Two-electron density-matrix bounds for quartet ReO at 2.5 Å, (11e, 9o)

The bond is stretched from 1.70 to 2.5 Å. H is the Coulomb Hamiltonian of 11 electrons in the 9 natural orbitals of a ⁴B₂ CASSCF/def2-TZVP (core potential on Re) solution, with 6 inner orbitals (4 a₁, 1 b₁, 1 b₂) kept full. This finite model is defined by its integrals in double precision, and its lower bounds say nothing about the continuum.

Orbitals (C2v labels; main atomic weights):
1 (a₁): σ on Re; Re 6s 86%
2 (b₁): O 2pπ
3 (a₁): σ; O 2p 56%, Re 5d 43%
4 (b₂): π; O 2p 52%, Re 5d 48%
5 (b₁): Re 5dπ
6 (a₂), 7 (a₁): Re 5dδ
8 (b₂): π*; Re 5d 52%, O 2p 48%
9 (a₁): σ*; Re 5d 50%, O 2p 37%

The determinant Φ with occupations |222211100⟩ and unpaired spins up lies at −152.0080 hartree. E is H's lowest quartet eigenvalue, in millihartree (mEh) from there, and −E will be called the correlation energy. How closely does each positivity condition bound E, and what does it forbid?

Energy bounds are rounded outwards (lower ones down, upper ones up). The gaps and percentages that follow come from the printed numbers, and are rounded down where marked ≥.

⟨H⟩ is linear in the one- and two-electron density matrices (the moments), so its minimum under conditions that every state obeys is a lower bound, here certified in interval arithmetic. The minimizing moments are called the optimum. With annihilators a, occupations n = a†a and their total N, ⟨B†B⟩ ≥ 0 for any linear combination B of monomials aa (D), a†a† (Q) or a†a (G). For aaa (T1) or a†aa (T2), the three-electron terms cancel in ⟨B†B + BB†⟩ ≥ 0. With S_z = S = 3/2, the sum rules are ⟨X(N↑ − 7)⟩ = ⟨X(N↓ − 4)⟩ = ⟨XS₊⟩ = 0 for X = 1 or a†a. They fix 21 ↑↑, 28 ↑↓ and 6 ↓↓ electron pairs, and 1, 10 and 10 hole pairs. The 1,279 distinct moments fill blocks of these sizes.
operators | A₁ | A₂ | B₁ | B₂
D, Q, ΔS_z = 0 | 25 | 16 | 20 | 20
D, Q, ΔS_z = ±1 | 8 | 8 | 10 | 10
G, ΔS_z = 0 | 50 | 32 | 40 | 40
G, ΔS_z = ±1 | 25 | 16 | 20 | 20
T1, ΔS_z = ±1/2 | 80 | 80 | 82 | 82
T1, ΔS_z = ±3/2 | 16 | 24 | 22 | 22
T2, ΔS_z = ±1/2 | 276 | 249 | 264 | 264
T2, ΔS_z = ±3/2 | 80 | 80 | 82 | 82

H couples Φ by V = 52 mEh to a function with occupations |222111110⟩ that lies Δ = 127 above it, so those two alone reach about Δ/2 − √(V² + Δ²/4) = −19. Full CI (950 ⁴B₂ functions) gives a state Ψ with the leading weights |222211100⟩ 0.314, |222111110⟩ 0.221, |222011120⟩ 0.146, |221111111⟩ 0.085, |221211101⟩ 0.065, |220211102⟩ 0.047 and occupations 1.995, 1.995, 1.561, 1.211, 1.004, 1.000, 1.000, 0.790, 0.443. With such a weight, Φ may lie well above the Hartree–Fock determinant, which would make relative gaps look smaller. Another quartet lies only about 20 mEh higher, so an optimum may resemble a mixture of states more than Ψ. Ψ proves E ≤ −327.16 and is numerically exact, so a lower bound's gap to that is its own slack. Among cheaper upper bounds, CISD (131 functions) gives −264, CISDT (467 functions) gives −304 and CISDTQ (818 functions) gives −326.78, with excitations counted by orbital occupations.

In the ladder, Pauli caps each spin orbital at one electron. An eigenvalue is the least value of a condition's mean square over B with coefficients of norm 1, and the last column has those below −10⁻⁵ of the next two conditions, at each optimum.
conditions | E ≥ | gap | gap over −E | seconds | eigenvalues
D | −9792 | 9464.84 | 2893% | 0.6 | Q −4.4, G −26
D+Pauli | −8431 | 8103.84 | 2477% | 0.7 | Q −1.0, G −8.4
DQ | −1640 | 1312.84 | 401% | 0.9 | G −1.8, T1 −0.50
DG | −398.7 | 71.54 | 22% | 1 | Q −0.24, T1 −0.19
DQG | −342.96 | 15.80 | 4.8% | 1.3 | T1 −0.028, T2 −0.047
DQG+T1 | −337.98 | 10.82 | 3.3% | 2.3 | T2 −0.024
DQG+T2 | −329.65 | 2.49 | 0.76% | 17 | T1 −0.0020
DQG+T1+T2 | −329.59 | 2.43 | 0.74% | 19 | –

D alone lets orbital 6 [Re 5dδ] hold 5.41 electrons, and Pauli closes 14% of the D gap.

The D+Pauli optimum violates Q, for example on orbitals 6, 7 [Re 5dδ]. For B = a†₆↑a†₇↑, B†B = (1−n₆↑)(1−n₇↑) = 1 − n₆↑ − n₇↑ + n₆↑n₇↑ has the mean 0.003 in Ψ, but −0.999 in that optimum. In all, Q closes 84% of the D+Pauli gap. Imposing this inequality alone gives E ≥ −8367, or 0.9% of the gain from Q. All of Q on these 2 orbitals gives E ≥ −8323, or 1.6% of that gain.

The DQ optimum violates G, for example on orbitals 1 [σ on Re], 3 [σ], 7 [Re 5dδ] and 9 [σ*]. Take B₁ = a†₉↓a₇↓ and B₂ = a†₃↓a₁↓.
rounded mean of | Ψ | DQ
B₁†B₁ = n₇↓(1−n₉↓) = n₇↓ − n₇↓n₉↓ | 0.051 | 0.038
B₂†B₂ = n₁↓(1−n₃↓) = n₁↓ − n₁↓n₃↓ | 0.242 | −0.037
B₁†B₂ = a†₇↓a₉↓a†₃↓a₁↓ = a†₃↓a†₇↓a₉↓a₁↓ | 0.000 | 0.618
The last column's −0.037 for B₂ is already impossible, and the cross term makes it worse. For B = B₁ − B₂, ⟨B†B⟩ = 0.038 − 0.037 − 2×0.618 = −1.235, against 0.293 in Ψ. In all, G closes 99% of the DQ gap. Imposing this 2×2 block alone gains next to nothing. All of G on these 4 orbitals gives E ≥ −1604, or 2.8% of the gain from G.

The DG optimum violates Q, for example on orbital 2 [O 2pπ]. For B = a†₂↑a†₂↓, B†B = (1−n₂↑)(1−n₂↓) = 1 − n₂↑ − n₂↓ + n₂↑n₂↓ has the rounded mean 0.000 in Ψ, but −0.107 in that optimum. In all, Q closes 78% of the DG gap. Imposing this inequality alone gives E ≥ −389.0, or 17% of the gain from Q.

The DQG optimum violates T1, for example on orbitals 1 [σ on Re] and 6, 7 [Re 5dδ]. Take B₁ = a₇↓a₆↑a₁↓ and B₂ = a₇↑a₆↓a₁↓ (braces are anticommutators).
rounded mean of | Ψ | DQG
{B₁†, B₁} = n₁↓n₆↑n₇↓ + (1−n₁↓)(1−n₆↑)(1−n₇↓) = 1 − n₁↓ − n₆↑ − n₇↓ + n₁↓n₆↑ + n₁↓n₇↓ + n₆↑n₇↓ | 0.055 | 0.047
{B₂†, B₂} = n₁↓n₆↓n₇↑ + (1−n₁↓)(1−n₆↓)(1−n₇↑) | 0.055 | 0.046
{B₁†, B₂} = [n₁↓ + (1−n₁↓)]a†₆↑a†₇↓a₇↑a₆↓ = a†₆↑a†₇↓a₇↑a₆↓ | 0.055 | 0.056
In the last column the cross term's size exceeds the Cauchy–Schwarz limit √(0.047×0.046) = 0.046. For B = B₁ − B₂, ⟨B†B + BB†⟩ = 0.047 + 0.046 − 2×0.056 = −0.019, against 0.000 in Ψ. In all, T1 closes 32% of the DQG gap. Imposing this 2×2 block alone gives E ≥ −342.83, or 2.6% of the gain from T1. All of T1 on these 3 orbitals gives E ≥ −342.81, or 3.0% of that gain.

The DQG optimum violates T2, for example on orbitals 1 [σ on Re], 3 [σ], 5 [Re 5dπ] and 7 [Re 5dδ]. Take B₁ = a†₇↓a₅↓a₅↑, B₂ = a†₁↓a₅↓a₅↑ and B₃ = a†₃↓a₅↓a₅↑.
rounded mean of | Ψ | DQG
{B₁†, B₁} = n₅↑n₅↓(1−n₇↓) + (1−n₅↑)(1−n₅↓)n₇↓ = n₇↓ + n₅↑n₅↓ − n₅↑n₇↓ − n₅↓n₇↓ | 0.0041 | 0.0170
{B₂†, B₂} = (1−n₁↓)n₅↑n₅↓ + n₁↓(1−n₅↑)(1−n₅↓) | 0.0003 | 0.0112
{B₃†, B₃} = (1−n₃↓)n₅↑n₅↓ + n₃↓(1−n₅↑)(1−n₅↓) | 0.0018 | 0.0073
{B₁†, B₂} = −[n₅↑n₅↓ − (1−n₅↑)(1−n₅↓)]a†₁↓a₇↓ = (1 − n₅↑ − n₅↓)a†₁↓a₇↓ | 0.0002 | 0.0156
{B₁†, B₃} = −[n₅↑n₅↓ − (1−n₅↑)(1−n₅↓)]a†₃↓a₇↓ = (1 − n₅↑ − n₅↓)a†₃↓a₇↓ | 0.0001 | 0.0073
{B₂†, B₃} = −[n₅↑n₅↓ − (1−n₅↑)(1−n₅↓)]a†₃↓a₁↓ = (1 − n₅↑ − n₅↓)a†₃↓a₁↓ | −0.0002 | −0.0038
For B = B₁ − B₂ − B₃, the last column gives ⟨B†B + BB†⟩ = 0.0170 + 0.0112 + 0.0073 − 2×0.0156 − 2×0.0073 − 2×0.0038 = −0.0179, against 0.0052 in Ψ. In all, T2 closes 84% of the DQG gap. Imposing this 3×3 block alone gains next to nothing. All of T2 on these 4 orbitals gives E ≥ −342.89, or 0.5% of the gain from T2.

The DQG+T1 optimum violates T2, for example on orbitals 3 [σ], 7 [Re 5dδ] and 9 [σ*]. Take B₁ = a†₉↑a₇↓a₇↑ and B₂ = a†₃↑a₇↓a₇↑.
rounded mean of | Ψ | DQG+T1
{B₁†, B₁} = n₇↑n₇↓(1−n₉↑) + (1−n₇↑)(1−n₇↓)n₉↑ = n₉↑ + n₇↑n₇↓ − n₇↑n₉↑ − n₇↓n₉↑ | 0.0001 | 0.0079
{B₂†, B₂} = (1−n₃↑)n₇↑n₇↓ + n₃↑(1−n₇↑)(1−n₇↓) | 0.0001 | 0.0015
{B₁†, B₂} = −[n₇↑n₇↓ − (1−n₇↑)(1−n₇↓)]a†₃↑a₉↑ = (1 − n₇↑ − n₇↓)a†₃↑a₉↑ | 0.0000 | −0.0054
In the last column the cross term's size exceeds the Cauchy–Schwarz limit √(0.0079×0.0015) = 0.0034. For B = B₁ + 2B₂, ⟨B†B + BB†⟩ = 0.0079 + 4×0.0015 − 4×0.0054 = −0.0077, against 0.0005 in Ψ. In all, T2 closes 78% of the DQG+T1 gap. Imposing this 2×2 block alone gains next to nothing. All of T2 on these 3 orbitals gains next to nothing.

The optima's moments, here and above, are uncertified. In this selection, n with no arrow counts both spins, and S is an orbital's spin.
rounded mean of | Ψ | DQG+T1+T2 | DQG+T1 | DQG | DQ
n₁ | 1.995 | 1.981 | 1.922 | 1.900 | 1.487
n₂ | 1.995 | 1.981 | 1.948 | 1.953 | 1.364
n₃ | 1.561 | 1.562 | 1.594 | 1.607 | 1.303
n₄ | 1.211 | 1.258 | 1.326 | 1.342 | 1.268
n₅ | 1.004 | 1.005 | 1.009 | 1.005 | 1.308
n₆ | 1.000 | 1.001 | 1.007 | 1.010 | 1.000
n₇ | 1.000 | 1.000 | 1.006 | 1.009 | 1.000
n₈ | 0.790 | 0.766 | 0.755 | 0.740 | 1.188
n₉ | 0.443 | 0.445 | 0.432 | 0.434 | 1.082
a†₈↑a†₈↓a₄↓a₄↑ | −0.305 | −0.293 | −0.281 | −0.285 | −0.109
a†₉↑a†₉↓a₃↓a₃↑ | −0.288 | −0.278 | −0.283 | −0.288 | −0.004
a†₉↑a†₉↓a₂↓a₂↑ | −0.008 | −0.012 | −0.022 | −0.024 | 0.001
S₆·S₇ | 0.250 | 0.247 | 0.242 | 0.245 | 0.090
S₅·S₆ | 0.248 | 0.243 | 0.235 | 0.235 | 0.086

So −329.59 ≤ E ≤ −327.16. CISD provably holds at least 264/342.96 ≥ 76.9% of the correlation energy by DQG, and 264/329.59 ≥ 80.0% by DQG+T1+T2.